Four strictly correlated electrons in a row of two model atoms

On a continuous line, the density ρ is a sum of normalized peaks, with weights 1.9 for exp(−|x|) and 2.1 for exp(−3|x − 3|). Pairs at distance d repel with w = exp(−d/4). V is the least mean repulsion of any plan, a joint distribution of the four positions with density ρ.

Bounds on the repulsion are rounded outwards (lower ones down, upper ones up), but the terms of a sum to the nearest. Gaps come from the printed numbers.

Let N(x) be the mean number to the left of x. For falling, convex w, Seidl's plan is optimal (Colombo, De Pascale and Di Marino): draw t uniformly from (0, 1), and put the electrons where N(x) = t, t + 1, t + 2 and t + 3. It keeps the count in every interval as steady as whole numbers allow. Here the electrons' territories meet at x = 0.05, 2.42 and 3.03.

To bound its energy, cut t into K equal slices. Since w is convex, a pair's mean repulsion in a slice is at least w at its mean distance (Jensen), and at most the chord of w there, drawn across all distances that the positions' ranges allow (w at the least, if they are unbounded). For K = 5, with the chords from unrounded positions:
t | ranges of the positions | mean positions | repulsion ≥ | ≤
0 to 0.2 | −∞ to −1.56, 0.05 to 0.30, 2.42 to 2.65, 3.03 to 3.11 | −2.558, 0.174, 2.547, 3.069 | 0.5051 + 0.2791 + 0.2449 + 0.5525 + 0.4849 + 0.8777 ≥ 2.944 | 3.273
0.2 to 0.4 | −1.56 to −0.87, 0.30 to 0.64, 2.65 to 2.79, 3.11 to 3.21 | −1.172, 0.463, 2.724, 3.156 | 0.6645 + 0.3776 + 0.3389 + 0.5682 + 0.5100 + 0.8976 ≥ 3.356 | 3.369
0.4 to 0.6 | −0.87 to −0.46, 0.64 to 1.14, 2.79 to 2.89, 3.21 to 3.35 | −0.649, 0.870, 2.842, 3.275 | 0.6840 + 0.4178 + 0.3749 + 0.6108 + 0.5481 + 0.8974 ≥ 3.533 | 3.544
0.6 to 0.8 | −0.46 to −0.17, 1.14 to 1.91, 2.89 to 2.97, 3.35 to 3.60 | −0.31, 1.51, 2.93, 3.46 | 0.6344 + 0.4449 + 0.3897 + 0.7012 + 0.6142 + 0.8759 ≥ 3.660 | 3.678
0.8 to 1 | −0.17 to 0.05, 1.91 to 2.42, 2.97 to 3.03, 3.60 to ∞ | −0.056, 2.205, 2.999, 4.019 | 0.5682 + 0.4659 + 0.3610 + 0.8200 + 0.6354 + 0.7749 ≥ 3.625 | 3.884

Averaging over the slices, with the last upper bound standing for V in gap/V:
K | V ≥ | V ≤ | gap/V | time
1 | 3.39 | 4.58 | 35% | 0.01 s
2 | 3.41 | 3.86 | 13% | 0.01 s
5 | 3.4236 | 3.5496 | 3.7% | 0.02 s
20 | 3.4301 | 3.4537 | 0.69% | 0.08 s
100 | 3.4317 | 3.4360 | 0.13% | 0.4 s
500 | 3.43213 | 3.43281 | 0.020% | 2 s

The dual certificate is the Kantorovich potential u, whose slope at x is the leftward force from the other electrons when one is at x. With u(−∞) = 0, uncertified and from unrounded positions:
x | ρ | N(x) | the others | u′ | u
−4.5 | 0.011 | 0.011 | 0.1, 2.4, 3.0 | 0.16 | 0.65
−4 | 0.017 | 0.017 | 0.1, 2.4, 3.0 | 0.18 | 0.74
−3.5 | 0.029 | 0.029 | 0.1, 2.5, 3.0 | 0.21 | 0.83
−3 | 0.047 | 0.047 | 0.1, 2.5, 3.0 | 0.23 | 0.94
−2.5 | 0.078 | 0.078 | 0.1, 2.5, 3.1 | 0.26 | 1.07
−2 | 0.13 | 0.129 | 0.2, 2.6, 3.1 | 0.29 | 1.21
−1.5 | 0.21 | 0.212 | 0.3, 2.7, 3.1 | 0.33 | 1.36
−1 | 0.35 | 0.349 | 0.5, 2.8, 3.2 | 0.36 | 1.53
−0.5 | 0.58 | 0.576 | 1.1, 2.9, 3.3 | 0.37 | 1.71
0 | 0.95 | 0.950 | 2.3, 3.0, 4.1 | 0.35 | 1.90
0.5 | 0.58 | 1.324 | −1.1, 2.7, 3.2 | 0.10 | 1.97
1 | 0.36 | 1.553 | −0.5, 2.9, 3.3 | 0.13 | 2.02
1.5 | 0.25 | 1.700 | −0.3, 2.9, 3.5 | 0.17 | 2.10
2 | 0.29 | 1.824 | −0.1, 3.0, 3.6 | 0.22 | 2.19
2.5 | 0.78 | 2.056 | −2.8, 0.1, 3.1 | 0.01 | 2.29
3 | 3.2 | 2.903 | −0.1, 2.2, 3.9 | −0.12 | 2.28
3.5 | 0.73 | 3.737 | −0.3, 1.7, 2.9 | −0.47 | 2.06
4 | 0.17 | 3.930 | 0.0, 2.3, 3.0 | −0.45 | 1.83
4.5 | 0.046 | 3.978 | 0.0, 2.4, 3.0 | −0.40 | 1.62

Moving the peaks, with their shapes fixed (K = 200):
centres | V ≥ | V ≤
0, 1.5 | 4.1188 | 4.1209
0, 2.25 | 3.7690 | 3.7711
0, 4.5 | 2.8677 | 2.8692
0, 6 | 2.4584 | 2.4596